N-representability conditions along a potential curve: starting from 6 electrons in 5 orbitals of the molecule NC=NO

We compare three geometries.
A. The molecule CH₄N₂O (SMILES NC=NO, with its heavy atoms numbered from the left). Bond lengths in Å: C–N3 1.27; N3–O 1.41.
B. The molecule CH₄N₂O, with its N3–O bond stretched from 1.41 to 1.65 Å. Bond lengths in Å: C–N3 1.27.
C. The molecule CH₄N₂O, with its N3–O bond stretched from 1.41 to 2.40 Å. Bond lengths in Å: C–N3 1.27.

We keep 6 electrons in 5 atom-centred combinations of RHF/cc-pVDZ orbitals, and freeze the other 26. They are 1 = sp(N3→O), 2 = sp(O→N3), 3 = sp(N3), 4 = p(C), 5 = p(N3). At C, 1 = p(N3→O) and 2 = p(O→N3).

H = Σ h_pq E_pq + ½ Σ (pq|rs)(E_pq E_rs − δ_qr E_ps), where E_pq = a_p†a_q + b_p†b_q, and a and b annihilate up and down electrons. Our bounds are for this finite model, defined by these rounded integrals, with h_pq = h_qp, (pq|rs) = (qp|rs) = (rs|pq) and all others zero. Repulsion integrals under 2 were replaced by their mean field. All energies are in millihartree. H leaves out the nuclear repulsion and the frozen electrons' energy, which change with the geometry, so only the gaps can be compared between geometries. Each integral is given at A/B/C.
h11 = −3393/−3192/−2861, h22 = −2700/−2343/−1779, h33 = −3231/−3208/−3145, h44 = −1866/−1823/−1738, h55 = −3080/−2996/−2846, h12 = −446/−232/−14, h13 = −169/−165/−84, h14 = −4/−3/−2, h15 = 1/1/−4, h23 = −112/−104/−28, h24 = 0/0/−1, h25 = −2/−1/0, h34 = 1/1/1, h45 = −174/−174/−175
(11|11) = 905/824/711, (11|22) = 526/427/266, (11|33) = 654/651/649, (11|44) = 342/341/343, (11|55) = 693/668/635, (22|22) = 976/868/728, (22|33) = 366/324/243, (22|44) = 252/227/180, (22|55) = 393/336/235, (33|33) = 764/770/776, (33|44) = 313/308/302, (33|55) = 634/638/648, (44|44) = 599/604/606, (44|55) = 358/357/357, (55|55) = 708/706/708
(12|12) = 16/11/6, (13|13) = 64/77/98, (14|14) = 0/0/2, (15|15) = 56/47/36, (23|23) = 5/3/0, (34|34) = 2/2/3, (35|35) = 80/86/97, (45|45) = 7/7/7
(11|12) = 16/−2/−20, (11|13) = 54/56/26, (11|14) = 0/0/−2, (11|15) = 0/0/2, (11|23) = 8/9/0, (11|45) = −7/−4/0, (22|12) = 9/−6/−13, (22|13) = 48/51/35, (22|23) = −32/−19/−6, (22|45) = −2/2/3, (33|12) = −11/−16/−21, (33|13) = 8/0/−7, (33|15) = 0/0/2, (33|23) = 22/15/0, (33|45) = −8/−9/−9, (44|12) = 0/0/−5, (44|13) = −18/−16/−8, (44|23) = 3/4/0, (44|45) = −2/−4/−4, (55|12) = −3/−11/−20, (55|13) = 14/14/4, (55|15) = 0/0/2, (55|23) = 13/10/0
(12|13) = 10/9/4, (13|23) = −7/−7/−5, (13|45) = −5/−4/0, (14|15) = −3/−2/0, (14|35) = −4/−4/−2, (15|24) = 2/0/0, (15|25) = 0/0/−2, (15|34) = −4/−3/0, (15|35) = 28/22/8, (25|35) = 3/2/0, (34|35) = −6/−7/−8

We want one set of conditions that bounds the energy E of the lowest singlet well at all three geometries. Which are needed where? The variational 2-RDM (two-electron reduced density matrix) lower bound, or bootstrap, is a semidefinite program. Its unknowns are the one- and two-body moments (expectation values), and it minimizes ⟨H⟩ under conditions that the true state meets. The moments that it finds, the minimizer, need not be those of any state. They can be taken real, and averaged over spin rotations. We start with the sum rules ⟨N⟩ = 6, ⟨E_pq N⟩ = 6⟨E_pq⟩ and ⟨S²⟩ = 0, and with ⟨O†O⟩ ≥ 0 for every O that removes two electrons (the P condition), adds two (Q) or moves one (G). At each step we try further conditions, going on to larger ones, up to a limit, if none gains much. We shortlist them by their results, and from that list keep the cheapest that lowers the largest gap at least three quarters as much as the best.

For orbital 1, say, α1 = a1†a1, β1 = b1†b1, α1′ = 1 − α1, n1 = E11, m1 = 2 − n1, q1 = n1 − 1, S1 is its spin, and z1 and s1 project on zero and single occupation. Numbers are computed in floating point unless they are called proved. Proved bounds are rounded outwards. Unproved energies and gains can be off by 1 in their last digit, as we round them so that they add up. Working uses the printed numbers, an expectation value given without working uses the unrounded moments, and a 0 may be a small number rounded.

The upper bounds come from trial states. Their main configurations are given as the number of electrons in each orbital, with their weights rounded down.
At A, the lowest singlet eigenvector is at −11410.202, with 11211 38.0%, 02211 16.0%, 11202 16.0%, 20211 8.9%, 02202 8.6%, 11220 5.4%.
At B, the lowest singlet eigenvector is at −10637.647, with 11211 41.5%, 11202 18.1%, 02211 14.1%, 02202 8.7%, 20211 6.6%, 11220 5.5%.
At C, the lowest singlet eigenvector is at −9583.887, with 11211 53.1%, 11202 21.4%, 02211 7.8%, 11220 7.2%, 02202 6.0%, 20211 1.8%.

Step 1. P, Q and G leave gaps of 2.305, 3.172 and 4.556.

We look at A. We show a few of the moments, rounded, in units of 10⁻⁴. We mostly pick ones that differ a lot from the trial state's, or that a test below depends on.
moment | meaning | trial state | minimizer
s4 | p(C) singly occupied | 6320 | 6357
S1·S4 | spin correlation of sp(N3→O) and p(C) | −139 | −265
S1·S5 | spin correlation of sp(N3→O) and p(N3) | 131 | 259
S2·S5 | spin correlation of sp(O→N3) and p(N3) | −140 | −265
E13² | a pair from sp(N3) to sp(N3→O) | −292 | −368
E53² | a pair from sp(N3) to p(N3) | −136 | −185
E43E53 | electrons from sp(N3) to p(C) and from sp(N3) to p(N3) | 263 | 368
Against the trial state, the minimizer changes the terms of H that move no electrons by −3.68. Among the others, it saves most on moving a pair from sp(N3) to sp(N3→O) (−0.49), then a pair from sp(N3) to p(N3) (−0.39).

To find the numbered tests, we scan thousands of simple inequalities at the minimizer, and pick a few that it breaks, favouring short ones with a large estimated gain. For contrast, we sometimes add one that it meets.

Erdahl's T1 condition is ⟨O†O + OO†⟩ ≥ 0 for any sum O of products of three annihilators. The three-body terms cancel.
(1) This tests the amplitude for moving an electron from p(C) to p(N3) with the T1 operators u = a4b4a5, v = a3b3a4 and w = a3b3a5, writing (u,v) for ⟨u†v + vu†⟩.
(u,u) = ⟨α4β4α5 + α4′β4′α5′⟩ = ⟨1 − α4 − β4 − α5 + α4β4 + α4α5 + β4α5⟩ = 10000 − 4076 − 4076 − 5939 + 897 + 16 + 3183 = 5
(v,v) = ⟨α3β3α4 + α3′β3′α4′⟩ = ⟨α4 + α3′β3′ − α3′α4 − β3′α4⟩ = 4076 + 23 − 19 − 15 = 4065
(w,w) = ⟨α3β3α5 + α3′β3′α5′⟩ = ⟨α5 + α3′β3′ − α3′α5 − β3′α5⟩ = 5939 + 23 − 23 − 23 = 5916
(u,v) = ⟨−a5†b4†b3a3⟩ = −184
(u,w) = ⟨a4†b4†b3a3⟩ = −165
(v,w) = ⟨a5†a4 − a5†a4α3′ − a5†a4β3′⟩ = 4616 − 1 − 3 = 4612
For O = 19u + 2v − w, (O,O) = 361(5) + 4(4065) + 5916 + 76(−184) − 38(−165) − 4(4612) = −2181, which is impossible. The trial state gives 636.

We look at B.
moment | meaning | trial state | minimizer
s4 | p(C) singly occupied | 6252 | 6303
S1·S5 | spin correlation of sp(N3→O) and p(N3) | 194 | 342
S2·S5 | spin correlation of sp(O→N3) and p(N3) | −208 | −350
E13² | a pair from sp(N3) to sp(N3→O) | −388 | −455
E54m4 | an electron from p(C) to p(N3), times holes in p(C) | 6013 | 5979
Against the trial state, the minimizer changes the terms of H that move no electrons by −4.84. Among the others, it saves most on moving a pair from sp(N3) to sp(N3→O) (−0.52), then a pair from sp(N3) to p(N3) (−0.47), then a pair from sp(N3→O) to p(N3) (−0.33).

(2) This tests the amplitude for moving two electrons from sp(N3) to p(C) and p(N3) with the T1 operators u = a4b4a5, v = a4a5b5 and w = a3b3a4.
(u,u) = ⟨α4β4α5 + α4′β4′α5′⟩ = ⟨1 − α4 − β4 − α5 + α4β4 + α4α5 + β4α5⟩ = 3
(v,v) = ⟨α4α5β5 + α4′α5′β5′⟩ = ⟨1 − α4 − α5 − β5 + α4α5 + α4β5 + α5β5⟩ = 13
(w,w) = ⟨α3β3α4 + α3′β3′α4′⟩ = ⟨α4 + α3′β3′ − α3′α4 − β3′α4⟩ = 3952
(u,v) = ⟨b5†b4 − b5†b4α4 − b5†b4α5⟩ = −2
(u,w) = ⟨−a5†b4†b3a3⟩ = −202
(v,w) = ⟨a5†b5†b3a3⟩ = −92
For O = 20u + 6v + w, (O,O) = 400(3) + 36(13) + 3952 + 240(−2) + 40(−202) + 12(−92) = −4044, which is impossible. The trial state gives 925.

(3) Let T = S1 + S2 + S3, the spin of sp(N3→O), sp(O→N3) and sp(N3), and X = s2 − s1 − s3. If just 2 is singly occupied, X = 1 and a spin is left over, so T² ≥ ¾. Otherwise X ≤ 0. So T² ≥ ¾X.
⟨T² − ¾X⟩ = ⟨(3/2) s1 + (3/2) s3 + 2 S1·S2 + 2 S1·S3 + 2 S2·S3⟩ = (3/2)(6573) + (3/2)(13) + 2(−4918) + 2(−4) + 2(−4) = 27, so it holds. The trial state gives 43.

We look at C.
moment | meaning | trial state | minimizer
q1q5 | excess electrons in p(N3→O) times excess electrons in p(N3) | −511 | −624
S1·S5 | spin correlation of p(N3→O) and p(N3) | 350 | 498
S2·S4 | spin correlation of p(O→N3) and p(C) | 352 | 496
E21 | an electron from p(N3→O) to p(O→N3) | 6907 | 6918
E13² | a pair from sp(N3) to p(N3→O) | −347 | −398
Against the trial state, the minimizer changes the terms of H that move no electrons by −4.99. Among the others, it saves most on moving an electron from p(N3→O) to p(O→N3) (−0.75), then a pair from sp(N3) to p(N3→O) (−0.50), then a pair from sp(N3) to p(N3) (−0.46).

(4) This tests the amplitude for moving two electrons from p(N3→O) and p(C) to p(O→N3) and p(N3) with the T1 operators u = b1a4a5, v = a1a4b5 and w = a2a5b5.
(u,u) = ⟨β1α4α5 + β1′α4′α5′⟩ = ⟨1 − β1 − α4 − α5 + β1α4 + β1α5 + α4α5⟩ = 14
(v,v) = ⟨α1α4β5 + α1′α4′β5′⟩ = ⟨1 − α1 − α4 − β5 + α1α4 + α1β5 + α4β5⟩ = 2859
(w,w) = ⟨α2α5β5 + α2′α5′β5′⟩ = ⟨1 − α2 − α5 − β5 + α2α5 + α2β5 + α5β5⟩ = 2145
(u,v) = ⟨−a1†b5†b1a5⟩ = 332
(u,w) = ⟨a2†b5†b1a4⟩ = 124
(v,w) = ⟨a2†a5†a4a1⟩ = 1832
For O = 12u − 2v + w, (O,O) = 144(14) + 4(2859) + 2145 − 48(332) + 24(124) − 4(1832) = −4691, which is impossible. The trial state gives 1794. Mixing in 4691/6485 ≈ 72% of the trial state would repair it, so alone it can close at most that much of the gap.

T2 is like T1, but for products of a creator followed by two annihilators. Braces limit O to some orbitals. Three sets in braces give the orbitals for each of O's three factors. We can ask that a few orbitals have a positive reduced density matrix, with only the electron numbers and spins that the other orbitals can complete. Its higher moments are new unknowns, shared with any other condition on those orbitals.
A condition's cost is its number of Lagrange multipliers: one for an equation or inequality, and r(r + 1)/2 for each spin block with r rows, which makes 1000 for P, Q and G. Its gain is the rise in the bound when we add it and solve again.
To search for good orbitals for a type of condition, we estimate the gains of many choices at one geometry, solve with up to three of the most promising, and list the best at that geometry. Other candidates may just take the orbitals of a numbered test. In all we solve with 15 conditions, and list 10.
condition | cost | gain at A | gain at B | gain at C | largest gap
(4) alone | 1 | 0.000 | 0.020 | 0.465 | 4.091
T1 on {5}{1,2}{4,5} | 24 | 0.171 | 0.337 | 0.792 | 3.764
T1 on {3,4,5} | 37 | 0.083 | 0.282 | 0.493 | 4.063
T2 on {1,2,3}†{4}{4,5} | 51 | 0.449 | 0.706 | 1.099 | 3.457
(1) for every choice of orbitals | 60 | 0.182 | 0.329 | 0.481 | 4.075
(2) for every choice of orbitals | 60 | 0.087 | 0.173 | 0.343 | 4.213
T2 on {4,5}†{1,2}{4,5} | 172 | 0.490 | 0.815 | 1.788 | 2.768
density matrices of {1,2,4} and {1,2,5} | 182 | 1.161 | 1.439 | 2.096 | 2.460
density matrices of {1,4,5} and {2,4,5} | 182 | 0.588 | 0.877 | 1.654 | 2.902
T1 on {1,2,4,5} | 220 | 0.366 | 0.574 | 1.775 | 2.781
We keep T2 on {4,5}†{1,2}{4,5}, and the gaps become 1.815, 2.357 and 2.768.

Step 2. The largest gap is at C.
moment | meaning | trial state | minimizer
m3 | holes in sp(N3) | 98 | 136
q2q5 | excess electrons in p(O→N3) times excess electrons in p(N3) | 527 | 637
q4q5 | excess electrons in p(C) times excess electrons in p(N3) | −3656 | −3691
E13² | a pair from sp(N3) to p(N3→O) | −347 | −432
E43E53 | electrons from sp(N3) to p(C) and from sp(N3) to p(N3) | 294 | 442

(5) This tests the amplitude for moving two electrons from sp(N3) to p(C) and p(N3) with the T1 operators u = a4b4a5, v = a2b2a4 and w = a3b3a4.
(u,u) = ⟨α4β4α5 + α4′β4′α5′⟩ = ⟨1 − α4 − β4 − α5 + α4β4 + α4α5 + β4α5⟩ = −1, which is already impossible
(v,v) = ⟨α2β2α4 + α2′β2′α4′⟩ = ⟨1 − α2 − β2 − α4 + α2β2 + α2α4 + β2α4⟩ = 574
(w,w) = ⟨α3β3α4 + α3′β3′α4′⟩ = ⟨α4 + α3′β3′ − α3′α4 − β3′α4⟩ = 3980
(u,v) = ⟨−a5†b4†b2a2⟩ = 26
(u,w) = ⟨−a5†b4†b3a3⟩ = −221
(v,w) = ⟨a2†b2†b3a3⟩ = −92
For O = 20u − v + w, (O,O) = 400(−1) + 574 + 3980 − 40(26) + 40(−221) − 2(−92) = −5542, which is impossible. The trial state gives 1773. So alone it can close at most 5542/7315 ≈ 76% of the gap.

T2′ extends T2 by letting each of its two squares add its own single annihilators, on any of the same orbitals, to O. Doublet or quartet limits O to that spin.
We solve with 14 conditions, and list 7.
condition | cost | gain at A | gain at B | gain at C | largest gap
(5) alone | 1 | 0.005 | 0.065 | 0.195 | 2.573
quartet T1 | 55 | 0.000 | 0.000 | 0.000 | 2.768
T2′ on {1,3} | 81 | 0.010 | 0.010 | 0.026 | 2.742
(5) for every choice of orbitals | 120 | 0.005 | 0.065 | 0.195 | 2.573
T2 on {4,5}†{1,2,3}{1,2,3} | 192 | 0.527 | 0.599 | 0.740 | 2.028
T1 on {1,2,3,5} | 220 | 0.538 | 0.648 | 0.372 | 2.396
T1 on {1,2,4,5} | 220 | 0.011 | 0.045 | 0.448 | 2.320
We keep T2 on {4,5}†{1,2,3}{1,2,3}, and the gaps become 1.288, 1.758 and 2.028.

Step 3. The largest gap is at C.
moment | meaning | trial state | minimizer
m3 | holes in sp(N3) | 98 | 132
s4 | p(C) singly occupied | 6327 | 6337
z3 | sp(N3) empty | 27 | 44
E13² | a pair from sp(N3) to p(N3→O) | −347 | −434
E43E53 | electrons from sp(N3) to p(C) and from sp(N3) to p(N3) | 294 | 406

(6) This tests the amplitude for moving two electrons from sp(N3) to p(C) and p(N3) with the T1 operators u = a4b4a5, v = a1a2b4 and w = a3b3a4.
(u,u) = ⟨α4β4α5 + α4′β4′α5′⟩ = ⟨1 − α4 − β4 − α5 + α4β4 + α4α5 + β4α5⟩ = 1
(v,v) = ⟨α1α2β4 + α1′α2′β4′⟩ = ⟨1 − α1 − α2 − β4 + α1α2 + α1β4 + α2β4⟩ = 48
(w,w) = ⟨α3β3α4 + α3′β3′α4′⟩ = ⟨α4 + α3′β3′ − α3′α4 − β3′α4⟩ = 4002
(u,v) = ⟨−a4†a5†a2a1⟩ = −7
(u,w) = ⟨−a5†b4†b3a3⟩ = −203
(v,w) = 0
For O = 19u + 2v + w, (O,O) = 361(1) + 4(48) + 4002 + 76(−7) + 38(−203) + 4(0) = −3691, which is impossible. The trial state gives 1245. So alone it can close at most 3691/4936 ≈ 75% of the gap.

We solve with 14 conditions, and list 7.
condition | cost | gain at A | gain at B | gain at C | largest gap
(6) alone | 1 | 0.000 | 0.003 | 0.060 | 1.968
T1 on {1,4}{1,4}{2,4,5} | 58 | 0.000 | 0.003 | 0.041 | 1.987
density matrices of {1,2,3} and {3,4,5} | 182 | 0.433 | 0.578 | 0.581 | 1.447
density matrices of {1,2,3} and {1,2,4} | 182 | 0.624 | 0.747 | 0.884 | 1.144
T2 on {2,3}†{1,2,3}{1,2,3} | 192 | 0.087 | 0.089 | 0.113 | 1.915
T1 on {1,2,3,5} | 220 | 0.291 | 0.342 | 0.118 | 1.910
T1 on {1,3,4,5} | 220 | 0.020 | 0.090 | 0.281 | 1.747
We keep the density matrices of {1,2,3} and {1,2,4}, and the gaps become 0.664, 1.011 and 1.144.

Step 4. The largest gap is at C.
moment | meaning | trial state | minimizer
m3 | holes in sp(N3) | 98 | 123
s4 | p(C) singly occupied | 6327 | 6341
S3·S4 | spin correlation of sp(N3) and p(C) | −2 | −9
E13² | a pair from sp(N3) to p(N3→O) | −347 | −404
E43E53 | electrons from sp(N3) to p(C) and from sp(N3) to p(N3) | 294 | 367

(7) This tests the amplitude for moving two electrons from sp(N3) to p(C) and p(N3) with the T1 operators u = a4b4a5, v = a1b1a4 and w = a3b3a4.
(u,u) = ⟨α4β4α5 + α4′β4′α5′⟩ = ⟨1 − α4 − β4 − α5 + α4β4 + α4α5 + β4α5⟩ = 0
(v,v) = ⟨α1β1α4 + α1′β1′α4′⟩ = ⟨1 − α1 − β1 − α4 + α1β1 + α1α4 + β1α4⟩ = 1185
(w,w) = ⟨α3β3α4 + α3′β3′α4′⟩ = ⟨α4 + α3′β3′ − α3′α4 − β3′α4⟩ = 3991
(u,v) = ⟨−a5†b4†b1a1⟩ = 53
(u,w) = ⟨−a5†b4†b3a3⟩ = −184
(v,w) = ⟨a1†b1†b3a3⟩ = −202
For O = 20u − v + w, (O,O) = 400(0) + 1185 + 3991 − 40(53) + 40(−184) − 2(−202) = −3900, which is impossible. The trial state gives 1976.

We solve with 11 conditions, and list 6.
condition | cost | gain at A | gain at B | gain at C | largest gap
(7) with any coefficients | 6 | 0.022 | 0.111 | 0.232 | 0.912
quartet T1 | 55 | 0.000 | 0.000 | 0.000 | 1.144
T2 on {1,2,3}†{4,5}{4,5} | 84 | 0.003 | 0.032 | 0.024 | 1.120
T2 on {2,5}†{1,4}{4,5} | 126 | 0.000 | 0.007 | 0.079 | 1.065
T1 on {4,5}{2,3,4}{2,3,4} | 130 | 0.095 | 0.201 | 0.335 | 0.810
T1 on {3,4}{1,3,5}{1,4,5} | 181 | 0.094 | 0.216 | 0.409 | 0.795
We keep T1 on {4,5}{2,3,4}{2,3,4}, and the gaps become 0.569, 0.810 and 0.809.

Step 5. The largest gap is at B.
moment | meaning | trial state | minimizer
m3 | holes in sp(N3) | 62 | 73
z3 | sp(N3) empty | 21 | 27
q2q5 | excess electrons in sp(O→N3) times excess electrons in p(N3) | 628 | 646
E13 | an electron from sp(N3) to sp(N3→O) | 65 | 87
E13² | a pair from sp(N3) to sp(N3→O) | −388 | −433

We solve with 15 conditions, and list 7.
condition | cost | gain at A | gain at B | gain at C | largest gap
quartet T1 | 55 | 0.000 | 0.000 | 0.000 | 0.810
T2′ on {1,2} | 81 | 0.000 | 0.000 | 0.000 | 0.810
T1 on {4,5}{4,5}{1,2,3,5} | 111 | 0.053 | 0.113 | 0.048 | 0.761
T1 on {1,2,3,5} | 220 | 0.032 | 0.066 | 0.004 | 0.805
T1 on {1,2,4,5} | 220 | 0.000 | 0.000 | 0.041 | 0.810
T1 on {3,4,5}{3,4,5}{1,2,4,5} | 379 | 0.074 | 0.139 | 0.090 | 0.719
quartet T2 on {3,4,5}†{1,3,4,5}{2,3,4,5} | 465 | 0.242 | 0.325 | 0.135 | 0.674
We keep quartet T2 on {3,4,5}†{1,3,4,5}{2,3,4,5}, and the gaps become 0.327, 0.485 and 0.674.

Step 6. The largest gap is at C. The unit is now 10⁻⁵.
moment | meaning | trial state | minimizer
q2 | excess electrons in p(O→N3) | 12162 | 12426
s1 | p(N3→O) singly occupied | 82052 | 81750
S3·S4 | spin correlation of sp(N3) and p(C) | −18 | −54
E13² | a pair from sp(N3) to p(N3→O) | −3467 | −3853
E51² | a pair from p(N3→O) to p(N3) | −616 | −1277

(8) X = α2 + α4 + α5 − 1 takes integer values, so X(X − 1) ≥ 0.
⟨½X(X − 1)⟩ = ⟨1 − α2 − α4 − α5 + α2α4 + α2α5 + α4α5⟩ = 16, so it holds. The trial state gives 35.

We solve with 16 conditions, and list 9.
condition | cost | gain at A | gain at B | gain at C | largest gap
(8) alone | 1 | 0.000 | 0.000 | 0.000 | 0.674
quartet T1 | 55 | 0.000 | 0.000 | 0.000 | 0.674
T2′ on {1,2} | 81 | 0.000 | 0.000 | 0.000 | 0.674
T1 on {1,3,4,5} | 220 | 0.001 | 0.031 | 0.080 | 0.594
density matrices of {1,2,5}, {1,4,5} and {3,4,5} | 273 | 0.097 | 0.140 | 0.289 | 0.385
T1 on {1,4,5}{1,4,5}{2,3,4,5} | 379 | 0.002 | 0.000 | 0.045 | 0.629
density matrix of {1,2,4,5} | 475 | 0.190 | 0.274 | 0.473 | 0.211
all of T1 | 875 | 0.169 | 0.216 | 0.215 | 0.459
T2′ on {1,2,4,5}†{1,4,5}{1,4,5} | 1068 | 0.015 | 0.044 | 0.070 | 0.604
We keep the density matrix of {1,2,4,5}, and the gaps become 0.137, 0.211 and 0.201.

The non-parallelity error, the largest gap less the smallest, has gone from 2.251 to 0.074. For comparison, P, Q and G would leave 0.574, 0.900 and 1.307 with all of T1 at a cost of 875, or 0.022, 0.050 and 0.088 with all of T2′ at a cost of 10455.

For the conditions that we kept, the Lagrange multipliers write H as a constant plus terms with nonnegative expectation values (a sum-of-squares certificate, too long to print). Rounding them and the trial states, checking in exact arithmetic and rounding the result outwards proves −11410.339 ≤ E(A) ≤ −11410.201, −10637.858 ≤ E(B) ≤ −10637.646 and −9584.089 ≤ E(C) ≤ −9583.887.
Evaluating the certificate in the trial state shows where the remaining gap at B is, rounded so as to add up: 0.017 in P, 0.031 in Q, 0.042 in G, 0.018 in the density matrices of {1,2,3} and {1,2,4}, 0.037 in T1 on {4,5}{2,3,4}{2,3,4}, 0.039 in quartet T2 on {3,4,5}†{1,3,4,5}{2,3,4,5} and 0.027 in the density matrix of {1,2,4,5}. The other conditions have under 0.001 each.